Young-diagram inequalities for the SU(3) comb with two-site teeth

For each n ∈ ℤ, the sites aₙ, bₙ and cₙ have three states (colours), P swaps two sites, and

H = Σₙ [4 P(aₙ, aₙ₊₁) + P(aₙ, bₙ) + 2 P(bₙ, cₙ)].

Bound the ground-state energy per cell, e, in exact rationals.

Bounds are rounded outwards (lower ones down, upper ones up), but values after ≈ are rounded to the nearest. The gap and percentages come from the printed bounds.

Averaged over n, let x = ⟨P(aₙ, aₙ₊₁)⟩, y = ⟨P(aₙ, bₙ)⟩ and z = ⟨P(bₙ, cₙ)⟩, so that e = 4x + y + 2z. A block here is two groups of sites, with one coupling inside each and one between them. The sum P(A) of all swaps in a group equals Σ(column − row) over the boxes of its Young diagram, which has at most three rows and is written by row lengths. The swaps across are P(A; B) = P(A ∪ B) − P(A) − P(B), and α⊗β → γ gives the diagrams of A, B and A ∪ B. A block's lowest level is a linear inequality on the means, and a linear program combines these.

Single bonds give x ≥ −1, y ≥ −1 and z ≥ −1, so e ≥ −4 − 1 − 2 = −7. Such blocks of three gain nothing in x, y and z alone.

Blocks of four sites:
- P(a₁, b₂, a₃; a₂) is least for [21]⊗[1] → [211], at −2 − 0 = −2, so 2x + y ≥ −2 (the last optimum had −3).
Then e = 2x + (2x + y) + 2z ≥ −2 − 2 − 2 = −6. An optimal point is x = −1, y = 0, z = −1. Such blocks of five or six gain nothing in x, y and z alone.

All two-group blocks of up to six among seven consecutive sites (ordered a₁, b₁, c₁, a₂, …), with 15 unknowns, stay at −6.

From above, take products of antisymmetrized blocks. A swap is −1 inside one, and between blocks its mean is the chance of equal colours. Periods of 1, 2, 3 and 4 cells were searched.
- Single sites, repeated every two cells: give colour 1 to a₁, c₁, b₂ and colour 2 to b₁, a₂, c₂. Then x = 0, y = 0 and z = 0, so e ≤ 0.
- Pairs, repeated every four cells: antisymmetrize a₁a₂ in colours {1, 2}, b₁c₁ in colours {1, 3}, b₂c₂ in colours {1, 3}, a₃a₄ in colours {1, 3}, b₃c₃ in colours {1, 2} and b₄c₄ in colours {1, 2}. Then x = (−2×1 + 2×1/4)/4 = −3/8, y = 1/4 and z = −1, so e ≤ −13/4 = −3.25.
- Up to three sites, repeated every three cells: antisymmetrize a₁a₂a₃ in a singlet, b₁c₁ in colours {1, 2}, b₂c₂ in colours {1, 2} and b₃c₃ in colours {1, 2}. Then x = (−2×1 + 1/3)/3 = −5/9, y = 1/3 and z = −1, so e ≤ −35/9 ≈ −3.8889.

Numerically, weighted clusters of 9 sites certify e ≥ −5.747 (1 s for the best cluster tried), and a matrix-product state of bond dimension 32 certifies e ≤ −4.653 (4 s). The gap between the rational bounds −6 and −35/9 is 2.11, about 30% of the best upper bound's depth below the infinite-temperature energy of 7/3.

The matrix-product state has x = −0.670, y = 0.001 and z = −0.988 (uncertified).